H₄³⁺ as a T: a two-sided bound from Temple's inequality, with the next level bounded by Sturmians

An electron moves around these fixed nuclei, with positions (x, y, z) in bohr:
  1: charge 1 at (−0.3, 0, 0)
  2: charge 1 at (0.9, 0, 0)
  3: charge 1 at (−0.3, 1.2, 0)
  4: charge 1 at (−0.3, −1.2, 0)
E is the ground-state energy. In atomic units, without the constant repulsion between the nuclei, H = −∇²/2 + V, where V is the sum over the nuclei of −(charge)/(distance from the nucleus). Write Δ for ∇².
A variational calculation with many Gaussians gives E ≈ −2.8671 (computed). It guides the search, but the proof does not rely on it. The task is to bound E from both sides, without a basis set. Proved bounds are rounded outwards at each step, and the window comes from the printed bounds.

Let E₁ be the next level among states that are even in y and z, as the lowest one is. On these states (H − E)(H − E₁) ≥ 0, as no level lies between. For a trial state with mean ⟨H⟩ < E₁ and variance σ² = ⟨H²⟩ − ⟨H⟩², that gives
  ⟨H⟩ − σ²/(E₁ − ⟨H⟩) ≤ E ≤ ⟨H⟩ (Temple's inequality).
E₁ may be replaced by a proved lower bound that is still above ⟨H⟩, but not by a variational estimate, which is too high. So first bound E₁ from below.

Let T = (k² − ∇²)/2. By the Birman–Schwinger principle, H has as many levels below −k²/2 as −kT⁻¹V has eigenvalues above k. For one nucleus of charge Z, that operator's eigenvalues are Z/n, and its eigenfunctions are the Sturmians of shell n, which are hydrogen-like orbitals that all have the exponent k. Keep the shells n ≤ N on each nucleus, and raise its other eigenvalues to Z/(N + 1). In the inner product ⟨f|T|g⟩, that gives
  −kT⁻¹V ≤ C + F,
where the number C is the sum of Z/(N + 1) over the nuclei, and F is the sum of Z(1/n − 1/(N + 1)) times the projection on each shell that is kept. F has finite rank, so its eigenvalues are those of a small matrix of the Sturmians' overlaps. These are polynomials times exponentials, such as (1 + kR) exp(−kR) for two 1s Sturmians a distance R apart. If C plus F's second largest eigenvalue on these states is at most k, then E₁ ≥ −k²/2. Each step tries one more shell on each group of nuclei, up to N = 3, and keeps the best if it gains enough. Here are the smallest such k, rounded up, as shells are added, where N is listed for the groups of nuclei {1}, {2} and {3, 4}:
  N | size of the matrix | C | k | F's two largest eigenvalues | −k²/2, rounded down
  1, 1, 1 | 3 | 2.000 | 2.45 | 0.713, 0.450 | −3.01
  2, 1, 1 | 5 | 1.833 | 2.32 | 0.877, 0.486 | −2.70
  1, 2, 1 | 5 | 1.833 | 2.4 | 0.829, 0.562 | −2.88
  1, 1, 2 | 6 | 1.667 | 2.19 | 0.953, 0.519 | −2.40 (kept)
  2, 1, 2 | 8 | 1.500 | 2.05 | 1.153, 0.546 | −2.11 (kept)
  1, 2, 2 | 8 | 1.500 | 2.11 | 1.096, 0.604 | −2.23
  1, 1, 3 | 12 | 1.500 | 2.1 | 1.125, 0.593 | −2.21
  3, 1, 2 | 12 | 1.417 | 2.03 | 1.241, 0.611 | −2.07
  2, 2, 2 | 10 | 1.333 | 1.99 | 1.304, 0.647 | −1.99
  2, 1, 3 | 14 | 1.333 | 1.98 | 1.330, 0.637 | −1.97 (kept)
  3, 1, 3 | 18 | 1.250 | 1.96 | 1.420, 0.709 | −1.93
  2, 2, 3 | 16 | 1.167 | 1.91 | 1.495, 0.736 | −1.83 (kept)
One more step, not shown, raises the bound by less than 5% of its distance from the computed E, so it is not kept. At k = 1.91, the condition was verified in interval arithmetic, which proves E₁ ≥ −1.83.

Terms that are alike share a coefficient, and are written as sums:
  Σ is over all the nuclei
  Σ_B is over nucleus 2
  Σ_K is over the pair (1, 2), 1.2 apart
  Σ_L is over the pairs (1, 3) and (1, 4), 1.2 apart
  Σ_M is over the pairs (2, 3) and (2, 4), 1.7 apart
  Σ_T is over the triples (1, 2, 3) and (1, 2, 4)
Inside a sum, a, b and d are the electron's distances from the first, second and third nucleus. So |∇a| = 1 and Δa = 2/a, and c = ∇a·∇b is the cosine of the angle between the directions to the two nuclei. Also r² = x² + y² + z².

Now take ψ = P, with P a combination of Slater-like functions, so that Hψ = VP − ΔP/2. The variance is the mean square of Hψ/ψ − ⟨H⟩, the deviation of the local energy. The tables of regions show where that is large, but do not steer the search. Each round scans a fixed list of functions, with exponents and constants sized from the variational calculation, skipping any that are nearly combinations of those in use. Of the candidates that do not raise ⟨H⟩ too far, it keeps the one that gives the least σ². The others shown are sampled afterwards, favouring a low σ² or ⟨H⟩ but leaving out near-ties with the one kept. These rounds are only computed, and the last state is then treated rigorously.

Using the computed E, draw an exponent at random near 0.9√(−2E), and round it. Start with equal orbitals on all the nuclei, P = Σ(exp(−2.2a)).
Then ⟨H⟩ ≈ −2.64 and σ² ≈ 3.1. Temple's correction is about 3.1/0.81 ≈ 3.8.

Round 1. The variance comes from these regions:
  region | probability | share of σ² | mean deviation there
  within 0.5 of nucleus 1 | 11% | 15% | 0.3
  within 0.5 of nucleus 2 | 8% | 23% | 1.3
  within 0.5 of nucleus 3 or 4 | 15% | 50% | 1.7
  elsewhere | 66% | 12% | −0.6
Some of the candidates have these Laplacians:
  f = Σ_B(exp(−2.2a)/(3 + a)), Δf = Σ_B((−4.4/(a(3 + a)) + 4.84/(3 + a) − 2/(a(3 + a)²) + 4.4/(3 + a)² + 2/(3 + a)³) exp(−2.2a)).
  f = Σ_L((a + b) exp(−1.1a − 1.1b)), Δf = Σ_L((2/a − 2.2(a + b)/a + 2/b − 2.2(a + b)/b − 4.4(1 + c) + 2.42(1 + c)(a + b)) exp(−1.1a − 1.1b)).
  f = exp(−2.2√(1 + r²)), Δf = (4.84r²/(1 + r²) + 2.2r²/((1 + r²)√(1 + r²)) − 6.6/√(1 + r²)) exp(−2.2√(1 + r²)).
  f = Σ_M(exp(−2a − 2b)), Δf = Σ_M((−4/a − 4/b + 8 + 8c) exp(−2a − 2b)).
With the coefficients that minimize σ² for each of the 90 candidates, the results include:
  function | its coefficient | ⟨H⟩ | σ²
  Σ_T(exp(−0.74a − 0.74b − 0.74d)) | 13 | −2.851 | 0.0566
  Σ_B(exp(−2.2a)/(3 + a)) | −1.1 | −2.638 | 2.91
  Σ_L((a + b) exp(−1.1a − 1.1b)) | 2.6 | −2.773 | 0.202
  exp(−2.2√(1 + r²)) | 16 | −2.860 | 0.127
  Σ_M(exp(−2a − 2b)) | 5.4 | −2.649 | 2.92
Keep Σ_T(exp(−0.74a − 0.74b − 0.74d)). Rounded, P = Σ(exp(−2.2a)) + 13 Σ_T(exp(−0.74a − 0.74b − 0.74d)).
Then ⟨H⟩ ≈ −2.852 and σ² ≈ 0.057. Temple's correction is about 0.057/1.0 ≈ 0.057.

Round 2. The variance comes from these regions:
  region | probability | share of σ² | mean deviation there
  within 0.5 of nucleus 1 | 13% | 17% | −0.06
  within 0.5 of nucleus 2 | 7% | 13% | 0.18
  within 0.5 of nucleus 3 or 4 | 7% | 13% | 0.11
  elsewhere | 73% | 57% | −0.02
Some of the candidates have these Laplacians:
  f = Σ_K(exp(−2.2a − 1.1b)), Δf = Σ_K((−4.4/a − 2.2/b + 1.21(5 + 4c)) exp(−2.2a − 1.1b)).
  f = Σ_K(b² exp(−2.2a)), Δf = Σ_K((6 − 4.4b²/a + 4.84b² − 8.8bc) exp(−2.2a)).
  f = Σ_K((b² − a²) exp(−6b)), Δf = Σ_K((12a²/b − 36b − 36a² + 24ac + 36b²) exp(−6b)).
  f = Σ_L(a exp(−2.2b)), Δf = Σ_L((2/a − 4.4a/b + 4.84a − 4.4c) exp(−2.2b)).
  f = Σ_L(exp(−2a − 2b)), Δf = Σ_L((−4/a − 4/b + 8 + 8c) exp(−2a − 2b)).
With the coefficients that minimize σ² for each of the 89 candidates, the results include:
  function | its coefficient | ⟨H⟩ | σ²
  Σ_K(exp(−2.2a − 1.1b)) | no gain (meaning under about 1%)
  Σ_L((a + b) exp(−1.1a − 1.1b)) | 1.2 | −2.8616 | 0.0272
  Σ_K(b² exp(−2.2a)) | 0.66 | −2.8627 | 0.0245
  Σ_K((b² − a²) exp(−6b)) | no gain
  Σ_L(a exp(−2.2b)) | −0.14 | −2.8507 | 0.0548
  Σ_L(exp(−2a − 2b)) | no gain
Keep Σ_K(b² exp(−2.2a)). Rounded, P = Σ(exp(−2.2a)) + 16 Σ_T(exp(−0.74a − 0.74b − 0.74d)) + 0.7 Σ_K(b² exp(−2.2a)).
Then ⟨H⟩ ≈ −2.863 and σ² ≈ 0.025. Temple's correction is about 0.025/1.0 ≈ 0.025.

Round 3. The variance comes from these regions:
  region | probability | share of σ² | mean deviation there
  within 0.5 of nucleus 1 | 14% | 21% | 0.03
  within 0.5 of nucleus 2 | 6% | 17% | 0.09
  within 0.5 of nucleus 3 or 4 | 6% | 7% | −0.08
  in between | 73% | 54% | −0.01
  over 2 from every nucleus | 1% | 1% | 0.11
Some of the candidates have these Laplacians:
  f = Σ_K((a + b) exp(−1.1a − 1.1b)), Δf = Σ_K((2/a − 2.2(a + b)/a + 2/b − 2.2(a + b)/b − 4.4(1 + c) + 2.42(1 + c)(a + b)) exp(−1.1a − 1.1b)).
  f = exp(−2.2√(2 + r²)), Δf = (4.84r²/(2 + r²) + 2.2r²/((2 + r²)√(2 + r²)) − 6.6/√(2 + r²)) exp(−2.2√(2 + r²)).
  f = exp(−4√(2 + r²)), Δf = (16r²/(2 + r²) + 4r²/((2 + r²)√(2 + r²)) − 12/√(2 + r²)) exp(−4√(2 + r²)).
  f = Σ_M((b − a) exp(−2.2b)), Δf = Σ_M((−2/a + 2/b − 8.8 + 4.4a/b − 4.84a + 4.84b + 4.4c) exp(−2.2b)).
  f = Σ_M((a + b) exp(−1.1a − 1.1b)), Δf = Σ_M((2/a − 2.2(a + b)/a + 2/b − 2.2(a + b)/b − 4.4(1 + c) + 2.42(1 + c)(a + b)) exp(−1.1a − 1.1b)).
With the coefficients that minimize σ² for each of the 88 candidates, the results include:
  function | its coefficient | ⟨H⟩ | σ²
  Σ_K((a + b) exp(−1.1a − 1.1b)) | 1.8 | −2.8630 | 0.0134
  exp(−2.2√(2 + r²)) | 16 | −2.8651 | 0.0132
  Σ_K((b² − a²) exp(−6b)) | no gain
  exp(−4√(2 + r²)) | no gain
  Σ_M((b − a) exp(−2.2b)) | −0.058 | −2.8630 | 0.0243
  Σ_M((a + b) exp(−1.1a − 1.1b)) | 1.0 | −2.8630 | 0.0156
  Σ_L((a + b) exp(−1.1a − 1.1b)) | 0.95 | −2.8645 | 0.0125
Keep Σ_L((a + b) exp(−1.1a − 1.1b)). Rounded, P = Σ(exp(−2.2a)) + 11 Σ_T(exp(−0.74a − 0.74b − 0.74d)) + 0.4 Σ_K(b² exp(−2.2a)) + 0.9 Σ_L((a + b) exp(−1.1a − 1.1b)).
Then ⟨H⟩ ≈ −2.865 and σ² ≈ 0.013. Temple's correction is about 0.013/1.0 ≈ 0.013.

Round 4. The variance comes from these regions:
  region | probability | share of σ² | mean deviation there
  within 0.5 of nucleus 1 | 12% | 15% | −0.08
  within 0.5 of nucleus 2 | 6% | 16% | 0.02
  within 0.5 of nucleus 3 or 4 | 7% | 10% | −0.03
  in between | 74% | 55% | 0.01
  over 2 from every nucleus | 1% | 4% | 0.22
Some of the candidates have these Laplacians:
  f = x exp(−4√(1 + r²)), Δf = (16r²x/(1 + r²) + 4r²x/((1 + r²)√(1 + r²)) − 20x/√(1 + r²)) exp(−4√(1 + r²)).
  f = Σ_K(exp(−1.1a − 1.1b)), Δf = Σ_K((−2.2/a − 2.2/b + 2.42(1 + c)) exp(−1.1a − 1.1b)).
  f = y² exp(−4√(2 + r²)), Δf = (2 + 16r²y²/(2 + r²) + 4r²y²/((2 + r²)√(2 + r²)) − 28y²/√(2 + r²)) exp(−4√(2 + r²)).
  f = Σ_M(ab exp(−3a − 3b)), Δf = Σ_M((2a/b + 2b/a − 6a(2 + c) − 6b(2 + c) + 2c + 18ab(1 + c)) exp(−3a − 3b)).
With the coefficients that minimize σ² for each of the 87 candidates, the results include:
  function | its coefficient | ⟨H⟩ | σ²
  Σ_M(exp(−2a − 2b)) | −4.1 | −2.8653 | 0.00894
  x exp(−4√(1 + r²)) | −34 | −2.8655 | 0.00750
  Σ_K(exp(−1.1a − 1.1b)) | −0.77 | −2.8645 | 0.0121
  y² exp(−4√(2 + r²)) | no gain
  Σ_M(ab exp(−3a − 3b)) | −5.9 | −2.8646 | 0.0124
Keep x exp(−4√(1 + r²)). Rounded, P = Σ(exp(−2.2a)) + 12 Σ_T(exp(−0.74a − 0.74b − 0.74d)) + 0.4 Σ_K(b² exp(−2.2a)) + 0.8 Σ_L((a + b) exp(−1.1a − 1.1b)) − 30x exp(−4√(1 + r²)).
Then ⟨H⟩ ≈ −2.8654 and σ² ≈ 0.0077. Temple's correction is about 0.0077/1.0 ≈ 0.0077.

Round 5. The variance comes from these regions:
  region | probability | share of σ² | mean deviation there
  within 0.5 of nucleus 1 | 13% | 5% | within ±0.005
  within 0.5 of nucleus 2 | 5% | 25% | −0.02
  within 0.5 of nucleus 3 or 4 | 7% | 13% | −0.04
  in between | 74% | 53% | within ±0.005
  over 2 from every nucleus | 1% | 4% | 0.19
Some of the candidates have these Laplacians:
  f = Σ_M(b exp(−2.2a)), Δf = Σ_M((2/b − 4.4b/a + 4.84b − 4.4c) exp(−2.2a)).
  f = x exp(−2.2√(1 + r²))/(1 + r²), Δf = (−11x/((1 + r²)√(1 + r²)) − 10x/(1 + r²)² + 4.84r²x/(1 + r²)² + 11r²x/((1 + r²)²√(1 + r²)) + 8r²x/(1 + r²)³) exp(−2.2√(1 + r²)).
  f = Σ_B(a exp(−4a)), Δf = Σ_B((2/a − 16 + 16a) exp(−4a)).
  f = Σ_B(a exp(−2.2a)), Δf = Σ_B((2/a − 8.8 + 4.84a) exp(−2.2a)).
With the coefficients that minimize σ² for each of the 86 candidates, the results include:
  function | its coefficient | ⟨H⟩ | σ²
  Σ_M(b exp(−2.2a)) | no gain
  x exp(−2.2√(1 + r²))/(1 + r²) | 16 | −2.8658 | 0.00695
  Σ_M(exp(−2a − 2b)) | −3.8 | −2.8660 | 0.00462
  Σ_K((a + b) exp(−1.1a − 1.1b)) | 0.97 | −2.8661 | 0.00560
  Σ_B(a exp(−4a)) | 0.46 | −2.8657 | 0.00620
  Σ_B(a exp(−2.2a)) | 0.40 | −2.8660 | 0.00570
Keep Σ_M(exp(−2a − 2b)). Rounded, P = Σ(exp(−2.2a)) + 12 Σ_T(exp(−0.74a − 0.74b − 0.74d)) + 0.3 Σ_K(b² exp(−2.2a)) + 0.6 Σ_L((a + b) exp(−1.1a − 1.1b)) − 30x exp(−4√(1 + r²)) − 4 Σ_M(exp(−2a − 2b)).
Then ⟨H⟩ ≈ −2.8659 and σ² ≈ 0.0047. Temple's correction is about 0.0047/1.0 ≈ 0.0047.
One more round still finds a gain, but only five rounds were planned, so stop here.

For the last state kept, integration with interval arithmetic on boxes, with separate bounds at the nuclei and far away, gives −2.86636 ≤ ⟨H⟩ ≤ −2.86552 and σ² ≤ 0.00476. Temple's correction is at most 0.00476/1.03 ≤ 0.00463, which proves −2.87099 ≤ E ≤ −2.86552, a window of 0.0055.